Rydberg blockade on a 21-site patch of the kagome lattice, at detuning Δ = 3

21 atoms sit on a triangular grid of spacing 1 (dots are empty):
 .   .   .   1   .   .
   .   2   3   4   5
 6   .   7   .   8   .
   9  10  11  12  13
 .  14   .  15   .  16
  17  18  19  20   .
 .   .  21   .   .   .
A radius of 2.3 blockades 92 pairs. No such pair may be doubly excited. In units of half the Rabi frequency, H = −Σ σˣᵢ − Δk on the allowed configurations, where k counts excited atoms and Δ = 3. Bound the lowest energy E₀.

Bounds, including those on Hψ/ψ, ⟨k⟩ and the cliques' levels, are rounded outwards (lower ones down, upper ones up). Widths come from the printed bounds.

Keeping the blockade only inside the cliques {1,3,4,5,8}, {2,7,9,10,11}, {6}, {12,13,15,16,20}, {14,17,18,19,21} enlarges the space, which can only lower the energy. Each clique is then a superatom whose drive grows as √size, with lowest level −(3 + √(9 + 4×5))/2 > −4.193 and −(3 + √(9 + 4×1))/2 > −3.303, so E₀ ≥ −4×4.193 − 3.303 = −20.075.

Off-diagonal elements are ≤ 0, so E₀ ≥ min Hψ/ψ for any ψ > 0 (Barta). The N(k) configurations with k excitations leave at most F(k) atoms free to be excited. Take ψ = 0.96ᵏ. Then Hψ/ψ (last column) is lowest for an excited set that leaves the most free:
k | N | such a set | its free atoms | F | −k/0.96 − 3k − 0.96F ≥
0 | 1 | {} | {1…21} | 21 | −20.16
1 | 21 | {6} | {1,3,4,5,8,11,12,13,15…21} | 15 | −18.45
2 | 118 | {5,16} | {2,6,7,9,10,11,14,17,18,19,21} | 11 | −18.65
3 | 201 | {1,6,17} | {11,12,13,15,16,20} | 6 | −17.89
4 | 80 | {1,6,11,16} | {17,21} | 2 | −18.09
5 | 4 | {1,6,11,16,17} | {} | 0 | −20.21
So this ψ gives E₀ ≥ −20.21. From above, ψ = 10.2ᵏ weights the rows by N×104.04ᵏ, mostly k = 4 (16.1%) and k = 5 (83.5%). The unrounded weights give ⟨k⟩ ≥ 4.831, so E₀ ≤ −(3 + 2/10.2)⟨k⟩ ≤ −15.44.

Now let ψ be any function of k. Barta gives E₀ ≥ −18.56 if every ratio r(k) = ψ(k+1)/ψ(k) has F(k)r(k) ≤ 18.56 − 3k − k/r(k−1). Rounding each down:
  r(0) = 18.56/21 → 0.883
  r(1) = (18.56 − 3 − 1/0.883)/15 → 0.961
  r(2) = (18.56 − 6 − 2/0.961)/11 → 0.952
  r(3) = (18.56 − 9 − 3/0.952)/6 → 1.068
  r(4) = (18.56 − 12 − 4/1.068)/2 → 1.407
and finally 18.56 − 15 − 5/1.407 ≈ 0.0063 ≥ 0. This is a tridiagonal eigenproblem with squared off-diagonals (k+1)F(k) = 21, 30, 33, 24, 10. Rayleigh's upper bound replaces F(k) by its mean (k+1)N(k+1)/N(k), giving 21, 2²×118/21 ≈ 22.5, 3²×201/118 ≈ 15.3, 4²×80/201 ≈ 6.37, 5²×4/80 ≈ 1.25.

Or each excited atom brings its own factor:
atoms | neighbours | factor | true occupation ≈
6, 16 | 6: {2,7,9,10,14} | 1.84 | 0.91
1, 21 | 1: {2,3,4,5,7,8} | 1.3 | 0.43
5, 17 | 5: {1,3,4,8,12,13} | 1.3 | 0.43
2, 20 | 2: {1,3,4,6,7,9,10,11} | 0.65 | 0.001
9, 13 | 9: {2,6,7,10,11,14,17,18} | 0.65 | 0.001
3, 19 | 3: {1,2,4,5,7,8,10,11,12} | 0.65 | 0.001
4, 18 | 4: {1,2,3,5,7,8,11,12,13} | 0.49 | 0.001
8, 14 | 8: {1,3,4,5,7,11,12,13,15,16} | 0.65 | 0.0001
7, 15 | 7: {1,2,3,4,6,8…12,14,15} | 0.35 | 0.001
10, 12 | 10: {2,3,6,7,9,11,12,14,15,17,18,19} | 0.35 | 0.0004
11 | 11: {2,3,4,7,8,9,10,12,13,14,15,18,19,20} | 1.77 | 0.89
Of the 425 configurations, none is worse than the first of these three:
  none excited, all free: −4×1.3 − 8×0.65 − 2×0.49 − 2×1.84 − 4×0.35 − 1.77 ≥ −18.230
  {4,6,15,17} excited, none free: −12 − 1/0.49 − 1/1.84 − 1/0.35 − 1/1.3 ≥ −18.211
  {1,6,12,18} excited, none free: −12 − 1/1.3 − 1/1.84 − 1/0.35 − 1/0.49 ≥ −18.211
So E₀ ≥ −18.230, against −20.21 with one factor.

Barta's and Rayleigh's bounds, each optimized separately, with parameters counted after symmetry and widths relative to the 2.0569 that driving provably gains below −15:
  ψ(k), from the two tridiagonal eigenvalues (5 parameters): [−18.5571, −15.5746], 145%
  a factor per excited atom (11 parameters): [−18.1939, −17.0540], 55%
  × a function of k (15 parameters): [−17.3846, −17.0547], 16%
  × a factor per free atom (26 parameters, 0.2 s): [−17.0846, −17.0568], 1.4%
  × pair factors at distance 2 in the blockade graph (71 parameters, 0.3 s): [−17.0628, −17.0569], 0.29%
  eigenvector (all 425 configurations): [−17.0570, −17.0569]

Eigenvectors also give E₀ ≥ −15.957 at Δ = 2.75 and −18.1759 at 3.25. By concavity in Δ, the ground state's ⟨k⟩ lies between 4(17.0569 − 15.957) = 4.3996 and 4(18.1759 − 17.0569) = 4.476. So a measurement finds one of the 4 maximum independent sets with probability ≥ ⟨k⟩ − 4 ≥ 0.3996 (numerically 0.56).